Which excitation classes a density-matrix bound needs: YCH₂⁺, (6e, 9o)

The model geometry is planar C2v, with these bond lengths in Å: Y–C 2.01; each C–H 1.11. Angle: H1–C–H2 111°. H is the Coulomb Hamiltonian of 6 electrons in the 9 natural orbitals of a ¹A₁ CASSCF/def2-SVP (core potential on Y) solution, with 6 inner orbitals (4 a₁, 1 b₁, 1 b₂) kept full. This finite model is defined by its integrals in double precision, and its lower bounds say nothing about the continuum.

Orbitals (C2v labels; main atomic weights; outer means beyond the valence shells):
1 (b₂): σ(C–H); C 2p 56%, H 1s 41%
2 (a₁): σ(Y–C); C 2p 47%, Y 4d 25%
3 (b₁): π(Y–C); C 2p 53%, Y 4d 46%
4 (b₁): π*(Y–C); Y 4d 51%, C 2p 46%
5 (a₁): σ*(Y–C); Y 4d 35%, Y 5s 20%, C 2p 18%, non-valence 14%
6 (b₂): σ*(C–H); H 1s 54%, C 2p 41%
7 (a₁): partly outer
8 (a₁): outer
9 (a₂): outer C d

The determinant Φ with occupations |222000000⟩ lies at −76.5519 hartree. E is H's lowest singlet eigenvalue, in millihartree (mEh) from there, and −E will be called the correlation energy. If operators are sorted by whether each index is filled or empty in Φ, which classes tighten the lower bound?

Energy bounds are rounded outwards (lower ones down, upper ones up). The gaps and percentages that follow come from the printed numbers.

⟨H⟩ is linear in the one- and two-electron density matrices (the moments), so its minimum under conditions that every state obeys is a lower bound, here certified in interval arithmetic. The minimizing moments are called the optimum. With annihilators a, occupations n = a†a and their total N, ⟨B†B⟩ ≥ 0 for any linear combination B of monomials aa (D), a†a† (Q) or a†a (G). For aaa (T1) or a†aa (T2), the three-electron terms cancel in ⟨B†B + BB†⟩ ≥ 0. The moments are spin-invariant, and obey the sum rules ⟨X(N − 6)⟩ = ⟨XS_z⟩ = 0 for X = 1 or a†a.

Full CI (672 ¹A₁ functions) gives a state Ψ with the leading weights |222000000⟩ 0.925, |220200000⟩ 0.027, |211110000⟩ 0.020, |202020000⟩ 0.0073, |022002000⟩ 0.0033, |112011000⟩ 0.0024 and occupations 1.981, 1.950, 1.915, 0.081, 0.041, 0.016, 0.007, 0.006, 0.003. Ψ proves E ≤ −100.104 and is numerically exact, so a lower bound's gap to that is its own slack. DQG gives E ≥ −111.30 in 0.2 s, a gap of 11.196 mEh, or 11% of the correlation energy.

Write o for an annihilator on the filled orbitals 1, 2 and 3, and v for one on the empty 4, 5, 6, 7, 8 and 9. The column Φ has ⟨B†B⟩, or ⟨B†B + BB†⟩, in Φ for a monomial B on distinct spin orbitals. Moments are uncertified. Barring one class of monomials from the B of DQG gives:
class | monomials | Φ | E ≥ without it | factor on the gap
oo (D) | C(6,2) = 15 | 1 | −118.99 | ×1.69
ov (D) | 6×12 = 72 | 0 | −121.9 | ×1.95
vv (D) | C(12,2) = 66 | 0 | −120.6 | ×1.83
o†o† (Q) | C(6,2) = 15 | 0 | −113.30 | ×1.18
o†v† (Q) | 6×12 = 72 | 0 | −111.39 | ×1.01
v†v† (Q) | C(12,2) = 66 | 1 | −113.30 | ×1.18
o†o (G) | 6×6 = 36 | 0 | −130.2 | ×2.69
o†v (G) | 6×12 = 72 | 0 | −390 | ×25.9
v†o (G) | 12×6 = 72 | 1 | −371 | ×24.2
v†v (G) | 12×12 = 144 | 0 | −138.8 | ×3.46

Without ov, the optimum violates D, for example on orbitals 1 [σ(C–H)], 3 [π(Y–C)], 7 [partly outer] and 9 [outer C d]. Take B₁ = a₇↓a₁↑ and B₂ = a₉↑a₃↓.
rounded mean of | Ψ | optimum
B₁†B₁ = n₁↑n₇↓ | 0.0024 | 0.0001
B₂†B₂ = n₃↓n₉↑ | 0.0013 | −0.0002
B₁†B₂ = a†₁↑a†₇↓a₉↑a₃↓ | −0.0009 | −0.0030
The last column's −0.0002 for B₂ is already impossible, and the cross term makes it worse. For B = B₁ + B₂, ⟨B†B⟩ = 0.0001 − 0.0002 − 2×0.0030 = −0.0061, against 0.0019 in Ψ.

Without o†o†, the optimum violates Q, for example on orbitals 1 [σ(C–H)], 3 [π(Y–C)] and 4 [π*(Y–C)]. Take B₁ = a†₄↑a†₄↓, B₂ = a†₃↑a†₃↓ and B₃ = a†₁↑a†₁↓.
rounded mean of | Ψ | optimum
B₁†B₁ = (1−n₄↑)(1−n₄↓) = 1 − n₄↑ − n₄↓ + n₄↑n₄↓ | 0.948 | 0.945
B₂†B₂ = (1−n₃↑)(1−n₃↓) = 1 − n₃↑ − n₃↓ + n₃↑n₃↓ | 0.030 | 0.037
B₃†B₃ = (1−n₁↑)(1−n₁↓) = 1 − n₁↑ − n₁↓ + n₁↑n₁↓ | 0.005 | 0.007
B₁†B₂ = a₄↓a₄↑a†₃↑a†₃↓ = a†₃↑a†₃↓a₄↓a₄↑ | −0.162 | −0.183
B₁†B₃ = a₄↓a₄↑a†₁↑a†₁↓ = a†₁↑a†₁↓a₄↓a₄↑ | −0.005 | −0.031
B₂†B₃ = a₃↓a₃↑a†₁↑a†₁↓ = a†₁↑a†₁↓a₃↓a₃↑ | 0.002 | −0.006
For B = B₁ + 4B₂ + 3B₃, the last column gives ⟨B†B⟩ = 0.945 + 16×0.037 + 9×0.007 − 8×0.183 − 6×0.031 − 24×0.006 = −0.194, against 0.195 in Ψ.

Without o†v, the optimum violates G, for example on orbitals 2 [σ(Y–C)], 3 [π(Y–C)], 4 [π*(Y–C)] and 5 [σ*(Y–C)]. Take B₁ = a†₄↓a₃↓, B₂ = a†₃↑a₄↑ and B₃ = a†₂↑a₅↑.
rounded mean of | Ψ | optimum
B₁†B₁ = n₃↓(1−n₄↓) = n₃↓ − n₃↓n₄↓ | 0.956 | 0.873
B₂†B₂ = (1−n₃↑)n₄↑ = n₄↑ − n₃↑n₄↑ | 0.039 | 0.117
B₃†B₃ = (1−n₂↑)n₅↑ = n₅↑ − n₂↑n₅↑ | 0.019 | 0.115
B₁†B₂ = a†₃↓a₄↓a†₃↑a₄↑ = a†₃↑a†₃↓a₄↓a₄↑ | −0.162 | −0.318
B₁†B₃ = a†₃↓a₄↓a†₂↑a₅↑ = −a†₂↑a†₃↓a₅↑a₄↓ | −0.080 | −0.312
B₂†B₃ = a†₄↑a₃↑a†₂↑a₅↑ = −a†₂↑a†₄↑a₅↑a₃↑ | 0.021 | −0.002
For B = B₁ + 2B₂ + 2B₃, the last column gives ⟨B†B⟩ = 0.873 + 4×0.117 + 4×0.115 − 4×0.318 − 4×0.312 − 8×0.002 = −0.735, against 0.388 in Ψ.

Now add one three-index class to DQG. An eigenvalue is the least value of a condition's mean square over B with coefficients of norm 1, here at the DQG optimum (– if above −10⁻⁵).
class | monomials | Φ | eigenvalue | E ≥ | gap closed
ooo (T1) | C(6,3) = 20 | 1 | – | −111.30 | 0%
oov (T1) | C(6,2)×12 = 180 | 0 | −0.0019 | −111.14 | 1.4%
ovv (T1) | 6×C(12,2) = 396 | 0 | −0.0026 | −111.01 | 2.6%
vvv (T1) | C(12,3) = 220 | 1 | – | −111.30 | 0%
o†oo (T2) | 6×C(6,2) = 90 | 0 | – | −111.30 | 0%
o†ov (T2) | 6×6×12 = 432 | 0 | −0.0015 | −111.10 | 1.8%
o†vv (T2) | 6×C(12,2) = 396 | 1 | – | −111.30 | 0%
v†oo (T2) | 12×C(6,2) = 180 | 1 | – | −111.30 | 0%
v†ov (T2) | 12×6×12 = 864 | 0 | −0.0030 | −108.00 | 29%
v†vv (T2) | 12×C(12,2) = 792 | 0 | −0.0012 | −111.06 | 2.1%

Within v†ov, the DQG optimum violates T2, for example on orbitals 1 [σ(C–H)], 4 [π*(Y–C)] and 6 [σ*(C–H)]. Take B₁ = a†₄↓a₆↑a₁↓ and B₂ = a†₄↑a₆↑a₁↑ (braces are anticommutators).
rounded mean of | Ψ | DQG
{B₁†, B₁} = n₁↓(1−n₄↓)n₆↑ + (1−n₁↓)n₄↓(1−n₆↑) = n₄↓ − n₁↓n₄↓ + n₁↓n₆↑ − n₄↓n₆↑ | 0.0036 | 0.0005
{B₂†, B₂} = n₁↑(1−n₄↑)n₆↑ + (1−n₁↑)n₄↑(1−n₆↑) | 0.0020 | 0.0000
{B₁†, B₂} = −[n₆↑ + (1−n₆↑)]a†₁↓a†₄↑a₄↓a₁↑ = −a†₁↓a†₄↑a₄↓a₁↑ | −0.0003 | −0.0011
In the last column B₂ has a mean square of about zero, which by Cauchy–Schwarz leaves no room for such a cross term. For B = B₁ + B₂, ⟨B†B + BB†⟩ = 0.0005 + 0.0000 − 2×0.0011 = −0.0017, against 0.0050 in Ψ. Alone, this 2×2 block gives E ≥ −111.28, closing 0.2% of the gap.

Two classes in the same B also bring their cross terms. The best six of the 21 pairs within T1 or T2:
pair | their separate shares | E ≥ | gap closed
o†vv with v†ov | 0% and 29% | −105.71 | 50%
o†oo with v†ov | 0% and 29% | −106.63 | 42%
o†ov with v†vv | 1.8% and 2.1% | −107.26 | 36%
o†ov with v†ov | 1.8% and 29% | −107.30 | 36%
v†ov with v†vv | 29% and 2.1% | −107.38 | 35%
v†ov with v†oo | 29% and 0% | −107.99 | 30%

Across o†vv and v†ov, the DQG optimum violates T2, for example on orbitals 1 [σ(C–H)], 3 [π(Y–C)], 4 [π*(Y–C)] and 6 [σ*(C–H)]. Take B₁ = a†₃↓a₆↓a₆↑ and B₂ = a†₄↑a₆↑a₁↑.
rounded mean of | Ψ | DQG
{B₁†, B₁} = (1−n₃↓)n₆↑n₆↓ + n₃↓(1−n₆↑)(1−n₆↓) = n₃↓ − n₃↓n₆↑ − n₃↓n₆↓ + n₆↑n₆↓ | 0.9477 | 0.9442
{B₂†, B₂} = n₁↑(1−n₄↑)n₆↑ + (1−n₁↑)n₄↑(1−n₆↑) | 0.0020 | 0.0000
{B₁†, B₂} = −[n₆↑ + (1−n₆↑)]a†₄↑a†₆↓a₃↓a₁↑ = −a†₄↑a†₆↓a₃↓a₁↑ | 0.0094 | 0.0261
In the last column B₂ has a mean square of about zero, which by Cauchy–Schwarz leaves no room for such a cross term. For B = B₁ − 23B₂, ⟨B†B + BB†⟩ = 0.9442 + 529×0.0000 − 46×0.0261 = −0.2564, against 1.5733 in Ψ. Alone, this 2×2 block gives E ≥ −111.28, closing 0.2% of the gap.

Across o†oo and v†ov, the DQG optimum violates T2, for example on orbitals 2 [σ(Y–C)], 3 [π(Y–C)], 4 [π*(Y–C)] and 5 [σ*(Y–C)]. Take B₁ = a†₃↓a₃↑a₂↑ and B₂ = a†₅↓a₄↑a₃↑.
rounded mean of | Ψ | DQG
{B₁†, B₁} = n₂↑n₃↑(1−n₃↓) + (1−n₂↑)(1−n₃↑)n₃↓ = n₃↓ + n₂↑n₃↑ − n₂↑n₃↓ − n₃↑n₃↓ | 0.0072 | 0.0061
{B₂†, B₂} = n₃↑n₄↑(1−n₅↓) + (1−n₃↑)(1−n₄↑)n₅↓ | 0.0016 | 0.0009
{B₁†, B₂} = −[n₃↑ + (1−n₃↑)]a†₂↑a†₅↓a₄↑a₃↓ = −a†₂↑a†₅↓a₄↑a₃↓ | −0.0021 | −0.0039
In the last column the cross term's size exceeds the Cauchy–Schwarz limit √(0.0061×0.0009) = 0.0023. For B = B₁ + 2B₂, ⟨B†B + BB†⟩ = 0.0061 + 4×0.0009 − 4×0.0039 = −0.0059, against 0.0052 in Ψ. Alone, this 2×2 block gives E ≥ −111.25, closing 0.4% of the gap.

From the best pair, classes are added according to the eigenvalue that they expose at the last optimum.
added | eigenvalue | spin-adapted operators | E ≥ | gap over −E | DQG gap closed | seconds
o†vv, v†ov | −0.0043 | 477 | −105.71 | 5.6% | 50% | 0.5
o†oo | −0.0028 | 513 | −104.28 | 4.2% | 63% | 0.6
o†ov | −0.0019 | 675 | −103.28 | 3.2% | 72% | 1.1
v†vv | −0.0012 | 981 | −101.725 | 1.6% | 86% | 2.4
v†oo | −0.00022 | 1053 | −100.683 | 0.58% | 95% | 2.8
ooo, oov, ovv, vvv | not calculated | 1377 | −100.683 | 0.58% | 95% | 3.1

With 35% of the operators, o†vv and v†ov bring 53% of what all of T1 and T2 bring.